Does a stack of five dielectric layers reflect at every angle up to 90°?

An infinite stack of period 1 has thicknesses d = 0.15, 0.1, 0.55, 0.1 and 0.1 and permittivities ε = 2, 5, 4, 20 and 10. Let ν be the period over the vacuum wavelength, and λ = (2πν)². Light that has angle θ in vacuum obeys −(p u′)′ = λ w u, with p = 1 and w = ε − sin²θ for TE waves, or p = 1/ε and w = 1 − sin²θ/ε for TM waves. The first gap runs from ν₁ to ν₂. Is any frequency in it for both polarizations and all θ ≤ 90°?

Bounds are rounded outwards (lower ones down, upper ones up). Percentages come from the printed numbers.

As θ grows w falls, so by min–max every edge rises, and only ν₂ at 0° and ν₁ at 90° matter. At 0° the two polarizations have the same bands, so start there with TE. The edges are the two lowest antiperiodic eigenvalues λⱼ = 1/xⱼ, and by Hadamard's theorem the period's transfer matrix has (2 + tr T)/4 = Π(1 − λxⱼ). A layer with r = d/p, m = wd and φ² = λrm multiplies (u, pu′) by [[cos φ, r sin φ/φ], [−λm sin φ/φ, cos φ]]. The running product T is a power series with exact rational coefficients, shown here cut short and rounded:

through layer | r | m | T₁₁ | T₁₂ | T₂₁ | T₂₂
1 | 0.15 | 0.3 | 1 − 0.0225λ + 8.4375×10⁻⁵λ² | 0.15 − 0.001125λ | −0.3λ + 0.00225λ² | 1 − 0.0225λ + 8.4375×10⁻⁵λ²
2 | 0.1 | 0.5 | 1 − 0.0775λ + 0.0012260λ² | 0.25 − 0.0079583λ | −0.8λ + 0.025167λ² | 1 − 0.1225λ + 0.0019385λ²
3 | 0.55 | 2.2 | 1 − 1.1225λ + 0.21169λ² | 0.8 − 0.3375λ | −3λ + 1.1233λ² | 1 − 1.2775λ + 0.26548λ²
4 | 0.1 | 2 | 1 − 1.5225λ + 0.44794λ² | 0.9 − 0.54858λ | −5λ + 3.735λ² | 1 − 2.9775λ + 1.1232λ²
5 | 0.1 | 1 | 1 − 2.0725λ + 0.90632λ² | 1 − 0.893λ | −6λ + 5.5242λ² | 1 − 3.9275λ + 1.8361λ²

The full, unrounded product has
(2 + tr T)/4 ≈ 1 − 1.5 λ + 0.68560573 λ² − 0.12249818 λ³ + 0.011650800 λ⁴ − 0.00068763297 λ⁵ + …

The xⱼ are the Green's operator's eigenvalues, all positive, and Newton's identities give its traces sₙ = Σ xⱼⁿ:
s₁ = Σr Σm/4 = 1×6/4 = 1.5
s₂ ≈ 1.5 s₁ − 0.68560573 × 2 ≈ 0.87878854
s₃ ≈ 1.5 s₂ − 0.68560573 s₁ + 0.12249818 × 3 ≈ 0.65726876
s₄ ≈ 1.5 s₃ − 0.68560573 s₂ + 0.12249818 s₁ − 0.011650800 × 4 ≈ 0.52054475
s₅ ≈ 1.5 s₄ − 0.68560573 s₃ + 0.12249818 s₂ − 0.011650800 s₁ + 0.00068763297 × 5 ≈ 0.42380186

Since x₁ ≤ s₁, ν₁ ≥ 0.129 (Lyapunov, Krein). The ratio sₙ/sₙ₋₁ bounds x₁ from below, being a weighted mean of the xⱼ. Likewise the roots of (s₃ − xs₂)(s₅ − xs₄) = (s₄ − xs₃)² are Ritz values, and bound x₁ and x₂ from below. From these s₂ to s₅, x² − 1.190512x + 0.2980714 ≈ 0, so x₁ ≥ 0.83244 and x₂ ≥ 0.358. Each leaves less of s₅ for the other: x₁⁵ + x₂⁵ ≤ s₅, with x₂ ≤ x₁, gives x₁ ≤ 0.83989 and x₂ ≤ 0.475. The exact traces confirm all four. Without rounding, in terms of ν = 1/(2π√x), and ending at other traces, against a true gap of about 0.07442 (uncertified, from the roots of 2 + tr T):

last trace | ν₁ | ν₂ | share of the gap proved
1 | ≥ 0.129 | ≥ 0.183 | none
2 | [0.164, 0.208] | ≥ 0.195 | none
3 | [0.170, 0.185] | ≥ 0.202 | 22.8%
4 | [0.1727, 0.1777] | [0.210, 0.414] | 43.4%
5 | [0.17366, 0.17444] | [0.231, 0.266] | 76.0%
6 | [0.173886, 0.173950] | [0.2444, 0.2507] | 94.7%
7 | [0.1739063, 0.1739109] | [0.24771, 0.24867] | 99.2%
8 | [0.1739077, 0.1739082] | [0.24823, 0.24838] | 99.9%
9 | [0.1739078, 0.1739080] | [0.248311, 0.248333] | 99.98%

For TM at 90°:

through layer | r | m | T₁₁ | T₁₂ | T₂₁ | T₂₂
1 | 0.3 | 0.075 | 1 − 0.01125λ + 2.1094×10⁻⁵λ² | 0.3 − 0.001125λ | −0.075λ + 0.00028125λ² | 1 − 0.01125λ + 2.1094×10⁻⁵λ²
2 | 0.5 | 0.08 | 1 − 0.06875λ + 0.00070339λ² | 0.8 − 0.016083λ | −0.155λ + 0.0032146λ² | 1 − 0.05525λ + 0.00056276λ²
3 | 2.2 | 0.4125 | 1 − 0.8635λ + 0.12486λ² | 3 − 0.83338λ | −0.5675λ + 0.16430λ² | 1 − 0.839λ + 0.11649λ²
4 | 2 | 0.095 | 1 − 2.0935λ + 0.57293λ² | 5 − 2.8597λ | −0.6625λ + 0.30325λ² | 1 − 1.219λ + 0.28590λ²
5 | 1 | 0.09 | 1 − 2.801λ + 0.98066λ² | 6 − 4.3187λ | −0.7525λ + 0.52283λ² | 1 − 1.714λ + 0.60522λ²

The full, unrounded product has
(2 + tr T)/4 ≈ 1 − 1.12875 λ + 0.3964701 λ² − 0.05513826 λ³ + 0.004100068 λ⁴ − 0.0001895965 λ⁵ + …

s₁ = Σr Σm/4 = 6×0.7525/4 = 1.12875
s₂ ≈ 1.12875 s₁ − 0.3964701 × 2 ≈ 0.4811364
s₃ ≈ 1.12875 s₂ − 0.3964701 s₁ + 0.05513826 × 3 ≈ 0.2609819
s₄ ≈ 1.12875 s₃ − 0.3964701 s₂ + 0.05513826 s₁ − 0.004100068 × 4 ≈ 0.1496642
s₅ ≈ 1.12875 s₄ − 0.3964701 s₃ + 0.05513826 s₂ − 0.004100068 s₁ + 0.0001895965 × 5 ≈ 0.08831100

From these s₂ to s₅, x² − 0.880084x + 0.166318 ≈ 0, so x₁ ≥ 0.60532 and x₂ ≥ 0.274. Then x₁ ≤ 0.61330 and x₂ ≤ 0.372. The exact traces confirm all four. Without rounding, in terms of ν = 1/(2π√x), and ending at other traces, against a true gap of about 0.07725:

last trace | ν₁ | ν₂ | share of the gap proved
1 | ≥ 0.149 | ≥ 0.211 | none
2 | [0.191, 0.244] | ≥ 0.227 | none
3 | [0.199, 0.217] | ≥ 0.233 | 20.7%
4 | [0.2018, 0.2088] | [0.241, 0.489] | 41.7%
5 | [0.2032, 0.2046] | [0.261, 0.304] | 73.0%
6 | [0.20362, 0.20375] | [0.2763, 0.2840] | 93.9%
7 | [0.2036667, 0.2036762] | [0.2801, 0.2814] | 98.9%
8 | [0.2036698, 0.2036706] | [0.28081, 0.28099] | 99.9%
9 | [0.2036701, 0.2036702] | [0.280907, 0.280933] | 99.98%

So ν₁ at 90° lies in [0.2036701, 0.2036702] for TM, and nine traces likewise put it in [0.18495, 0.18496] for TE, against [0.248311, 0.248333] for ν₂ at 0°. Hence 0.2036702 < ν < 0.248311 is in the gap throughout, which is 60% of the gap proved at 0°.